A hexomino in the magnetic field B = 2.5

· · ■ ·
· ■ ■ ■
■ ■ · ·

These unit squares have the origin at the picture's lower left corner. Bound the lowest eigenvalue λ₁ of the continuum (−i∇ − A)², with curl A = B and hard walls.

Bounds, including that on |A|, are rounded outwards (lower ones down, upper ones up). Percentages come from the printed bounds.

The flux is 2.5×6/2π = 2.39 quanta. Take A = B(0.1x − 0.6y + 0.7, 0.4x − 0.1y − 0.7).

hull corner | A/B | squared
(3, 3) | (−0.8, 0.2) | 0.68
(2, 3) | (−0.9, −0.2) | 0.85
(0, 1) | (0.1, −0.8) | 0.65
(0, 0) | (0.7, −0.7) | 0.98
(2, 0) | (0.9, 0.1) | 0.82
(4, 1) | (0.5, 0.8) | 0.89
(4, 2) | (−0.1, 0.7) | 0.5

So |A| ≤ 0.99B, and by the triangle inequality no √λₙ moves faster than 0.99 per unit of B. If the bound so carried for level n exceeds Ritz value n − 1, Lehmann–Goerisch restores tight lower bounds below n. Each step thus spends at least one level. At B = 0, where Lehmann–Goerisch starts the chain from Liu's bound on a higher level, 7.6218 ≤ λ₁ ≤ 7.6232. Each row carries one bound to the next field, checks it against the Ritz value below it, and encloses λ₁ there.

at the old B | new B | carried bound | Ritz | λ₁
λ₁₅ ≥ 46.60 | 0.14 | (√46.60 − 0.1386)² ≥ 44.72 | λ₁₄ ≤ 44.48 | 7.622 to 7.624
λ₁₄ ≥ 44.23 | 0.3 | (√44.23 − 0.1584)² ≥ 42.14 | λ₁₃ ≤ 41.79 | 7.625 to 7.627
λ₁₃ ≥ 41.43 | 0.44 | (√41.43 − 0.1386)² ≥ 39.66 | λ₁₂ ≤ 38.97 | 7.629 to 7.632
λ₁₂ ≥ 38.70 | 0.6 | (√38.70 − 0.1584)² ≥ 36.75 | λ₁₁ ≤ 36.27 | 7.636 to 7.639
λ₁₁ ≥ 36.05 | 0.94 | (√36.05 − 0.3366)² ≥ 32.12 | λ₁₀ ≤ 31.89 | 7.657 to 7.660
λ₁₀ ≥ 31.57 | 1.1 | (√31.57 − 0.1584)² ≥ 29.81 | λ₉ ≤ 29.52 | 7.671 to 7.674
λ₉ ≥ 29.42 | 1.14 | (√29.42 − 0.0396)² ≥ 28.99 | λ₈ ≤ 28.77 | 7.675 to 7.678
λ₈ ≥ 28.52 | 1.46 | (√28.52 − 0.3168)² ≥ 25.23 | λ₇ ≤ 25.07 | 7.709 to 7.712
λ₇ ≥ 24.85 | 1.98 | (√24.85 − 0.5148)² ≥ 19.98 | λ₆ ≤ 19.73 | 7.783 to 7.786
λ₆ ≥ 19.72 | 2.2 | (√19.72 − 0.2178)² ≥ 17.83 | λ₅ ≤ 17.64 | 7.820 to 7.824
λ₅ ≥ 17.61 | 2.5 | (√17.61 − 0.297)² ≥ 15.20 | λ₄ ≤ 15.11 | 7.8785 to 7.8815

After 11 steps with 1691 quintic functions (4.0 s), 7.8785 ≤ λ₁ ≤ 7.8815, a width of 1.2% of the magnetic shift, which is about 7.8815 − 7.6218 = 0.2597. Also 9.703 ≤ λ₂ ≤ 9.708 and 13.01 ≤ λ₃ ≤ 13.02. The Landau bound λ₁ ≥ B reaches 32% of λ₁, and the diamagnetic bound, which is the field-free 7.6218, reaches 97%. Uncertified, the field-free state has the position covariance C ≈ [0.3057, 0.1332; 0.1332, 0.1755], so its shift B² det C/tr C ≈ 0.466 in the best linear gauge is 1.79 times the true one.